Is there a gap in a qutrit chain with the moves 02 ↔ 21 and 11 ↔ 12?

Each site of an infinite chain has the states |0⟩, |1⟩, |2⟩, and H = Σhᵢ, where hᵢ acts on 2 consecutive sites as 3P₁ + P₂ + (1/2)P₃, with orthogonal projectors on
P₁: |02⟩ − 3|21⟩
P₂: 3|11⟩ − 2|12⟩
P₃: the span of |10⟩, |20⟩
Bound Δ, the infimum of the positive spectrum over all finite defects and domain walls between zero-energy states.

All bounds are rounded outwards (lower ones down, upper ones up). The percentage width comes from the printed bounds, as does the percentage after “at least”, which is rounded down.

Up to period 3, the repeating patterns on which no term acts are 0 and 2.

Upper bounds. H maps a finite defect in such patterns only to other shapes and positions of it, and any positive level among these is at least Δ (z is the Bloch phase per step, tried at ±1). A search of hundreds of defects for low levels gave these examples:
- …222 011 000… and …222 012 000… form a closed class, which stays in place. On it 13H = [[22,−6], [−6,17]]. Here the lowest level is 1.
- …222 1 000… and …222 02 000… form a closed class, which stays in place. On it 10H = [[32,−9], [−9,13]]. Here the lowest level is (45 − √685)/20 ≤ 0.9414.
- …222 000… cannot move. On it H = 1/2.
- …000 222… reaches more than 1000 shapes. Keeping 3, 10, 40, 200, 1000 of them, always adding the narrowest neighbour (widths up to 3, 4, 5, 7, 9), and minimizing ⟨H²⟩/⟨H⟩, which ignores zero modes, gives Δ ≤ 0.0514, 0.0478, 0.0273, 0.00850, 0.008433, the last at z = 1.

On 3 sites, h₁+h₂ splits the strings on which it acts into connected classes:
002 021 022 211 212: [[39,−117,0,0,0], [−117,390,0,−117,0], [0,0,39,0,−117], [0,−117,0,441,−60], [0,0,−117,−60,391]]/130, eigenvalues 0, 0.0280, 2.38, 3.28, 4.31
010 (and 5 more with this spectrum): 1/2
011 012: [[9,−6], [−6,4]]/13, eigenvalues 0, 1
020 210: [[8,−9], [−9,32]]/10, eigenvalues 1/2, 7/2
102 111 112 121 122: [[104,0,0,−117,0], [0,180,−60,−60,0], [0,−60,130,0,−60], [−117,−60,0,391,0], [0,0,−60,0,40]]/130, eigenvalues 0.0379, 0.448, 0.900, 1.69, …
110 120: [[31,−12], [−12,21]]/26, eigenvalues 1/2, 3/2
202 221: [[8,−9], [−9,27]]/10, characteristic polynomial 20x² − 70x + 27, eigenvalues (35 − √685)/20, (35 + √685)/20

Lower bounds. Let εₘ be the least nonzero level of m consecutive terms with open ends. Terms more than 1 apart commute, so their products are ≥ 0, and ‖h‖ ≤ 3. Squaring the block and adding its translates, as Knabe did, then gives Δ ≥ (mεₘ − 3)/(m − 1), which no length below makes positive. More flexibly, a semidefinite program makes Σᵢⱼhᵢhⱼ/(m − |i − j|) − γΣhᵢ/m + Y⊗1 − 1⊗Y ≥ 0 on the block, where Y acts on the excited states of m − 1 terms, within each class of strings that they connect. Over all translates Y cancels and only distant products are missing, so H² ≥ γH and Δ ≥ γ.
m | largest matrix | εₘ ≥ | in the class of | unknowns in Y | γ | seconds
2 | 5 | 0.0280 | 002 | 4 | fails (≈ −1.2) | 0.03
3 | 13 | 0.000497 | 0002 | 41 | fails (≈ −0.088) | 0.05
4 | 34 | 0.000669 | 00002 | 282 | 0.00782 | 0.5
5 | 89 | 0.000711 | 000002 | 1804 | 0.008346 | 3
6 | 233 | 0.000721 | 0000002 | – | not run | 0.3

What mattered at m = 5. Each version of that inequality is limited by a worst block state (uncertified), whose products at distance 0, 1, … add up to about the best γ, in units of its energy. With Y = 0 it has <1, 3, 24, 50, 23% of its energy on successive terms, whereas Y forces equal shares.
version | % of its energy in the leading parts of h | products by distance | γ
Y = 0 | P₂: 62, P₁: 38, the rest: <1 | 1.749, −2.222, 0.087, 0.004, 0.0001 | none
no products beyond distance 1 | P₂: 60, P₁: 40, the rest: <1 | 1.797, −1.987 | none
full | P₂: 89, P₁: 11, the rest: <1 | 1.2156, −1.3131, 0.1021, 0.0035, 0.0003 | 0.008346

So 0.008346 ≤ Δ ≤ 0.008433, a width of 1.0% of the upper bound. The level ε₆ ≤ 0.000722, with <1, 2, 9, 29, 56, 4% of its energy on successive terms, lies at least 91% below Δ: the ends put it inside the bulk gap.